Bosons with density-assisted hopping on the square brush at filling 1

Each site of the infinite square brush (a square lattice of A sites, each with one B site hanging from it) holds any number of bosons, n = b†b. An A site (1/2 of all) has 4 square bonds and 1 pendant bond, and a B site has 1 pendant bond.
H = −Σ_square K_ij − 2 Σ_pendant K_ij + Σ u_i, with K_ij = b_i†b_j + (1/8)b_i†(n_i + n_j)b_j + h.c. and u = 6n(n − 1).
Bound e, the lowest energy per site at mean density ⟨n⟩ = 1.

Bounds and percentage ranges are rounded outwards (lower ends down, upper ends up). Gaps and other percentages come from the printed numbers.

Anderson's bound writes H as a sum of overlapping cluster Hamiltonians h, each at least its lowest level. A chemical potential handles the density: replacing u by v = u − 1.8n shifts e by −1.8. Each h conserves N = Σ n, so small N can be diagonalized (levels at or near the minimum are rounded down, to certified floors). For the tail of large N, h is bounded by a sum of one-site floors, since K_ij ≤ κ_i + κ_j with κ = (7/8)n + ¼n².
A square bond has h = −K₁₂ + (1/6)(v₁ + v₂). On |1, 1⟩, |2, 0⟩ (symmetrized) it is [−0.6, −9/4; −9/4, 1.4]. For N = 0…4 the lowest levels are 0, −1.3, −2.0623, −2.055, −1.324. For whole n the floor is 0.75n² − 2.175n ≥ 2n − 5.775 on each end, so h ≥ 2N − 11.55, which is at least −1.55 from N = 5 on.
A pendant bond, from A to B, has h = −2K₁₂ + (1/3)v₁ + v₂. On |0, 2⟩, |1, 1⟩, |2, 0⟩ it is [8.4, −(9/4)√2, 0; −(9/4)√2, −2.4, −(9/4)√2; 0, −(9/4)√2, 2.8]. For N = 0…3 the lowest levels are 0, −3.288, −4.5576, −2.898. For whole n the floor is 1.5n² − 4.35n ≥ 5n − 14.55 on A and 5.5n² − 9.55n ≥ 5n − 9.05 on B, so h ≥ 5N − 23.6, which is at least −3.6 from N = 4 on.
So e ≥ 1.8 − 2.0623 + 1/2 × (−4.5576) ≥ −2.542.

For the star of bonds around an A site, let h be 0.68u − 1.48n at the centre, plus the mean of 0.32u − 0.45n − 2K over its 4 square neighbours, plus u − 1.93n − 2K for its pendant neighbour. For N = 0…9 the lowest levels are 0, −3.841, −5.743, −6.535, −7.107, −7.5, −7.7086, −7.705, −7.489, −7.071, and none is below −6.455 from there to N = 16. For whole n the floor is 3.08n² − 9.06n ≥ 1.4n − 8.6 on the centre, 0.355n² − 1.03n ≥ 1.4n − 4.095 on each of 4 tips and 5.5n² − 9.68n ≥ 1.4n − 5.58 on one tip, so h ≥ 1.4N − 30.56, which is at least −6.76 from N = 17 on. The stars add up to H with u replaced by u − 1.93n, so e ≥ 1.93 + 1/2 × (−7.7086) ≥ −1.925.

Trial states bound e from above. The best Gutzwiller product of one-site states that was found has probabilities P(0), P(1), … ≈ 0.163, 0.582, 0.229, 0.025, 0.001, <0.001, … with |⟨b⟩| = 0.97 on A, and 0.188, 0.745, 0.066, 0.001, <0.001, … with |⟨b⟩| = 0.70 on B. From its unrounded amplitudes, on-site energy 2.2863 and hopping −3.8469 give e ≤ −1.560. Products of clusters of 2 sites, holding all the pendant bonds, give −1.686. Those of 4 sites, holding 1/4 of the square bonds and all the pendant bonds, give −1.698.

In the table, a cluster's bonds first have equal weights within a class, each with its share of its ends. Then each u, n and bond gets its own weight. The chemical potential is optimized for every entry. Sectors up to the listed N (lower for a row's smaller clusters) are certified one by one, on symmetric states, which hold the lowest level by Perron–Frobenius. An asterisk means that the tail's floor is reached, so a higher N could do better. Gaps from the reweighted bounds to −1.698 are relative to T = 3.81, the size of the hopping energy in the cluster product.
clusters | sites | N ≤ | states in the largest sector | e ≥ (equal) | e ≥ (reweighted) | gap | seconds
bonds | 2, 2 | 24 | 25 | −2.540 | −2.447* | 20% | 0.3
4-rings + pendant bonds | 4, 2 | 21 | 286 | −2.361 | −2.229* | 14% | 0.9
stars | 6 | 18 | 2638 | −1.925 | −1.924 | 5.9% | 1
two 4-rings on one bond + pendant bonds | 6, 2 | 31 | 94656 | −2.317 | −2.168* | 12% | 67

For the stars, leaving the weights of n or of u unoptimized gives −1.925 or −1.924. With all weights free, also making equivalent sites agree on every P(n) up to n = 4 adds nothing visible. At the reweighted optimum (−1.924) the 6-site cluster has N = 6 and 7 with weights 0.56 and 0.44. Thus −1.924 ≤ e ≤ −1.698, and the Gutzwiller bound is too high by 3.6% to 9.6% of T.

With the hopping scaled by s, using reweighted stars:
s | e ≥ | Gutzwiller e ≤ | its largest |⟨b⟩|
1/4 | −0.091 | 0.000 | 0
1/2 | −0.420 | −0.109 | 0.66
3/4 | −1.048 | −0.697 | 0.88
5/4 | −2.970 | −2.599 | 1.03
As e is concave in s, the true hopping energy at s = 1 is at least (−2.97 + 1.698)/0.25 = −5.088 and at most (−1.698 + 1.048)/0.25 = −2.6.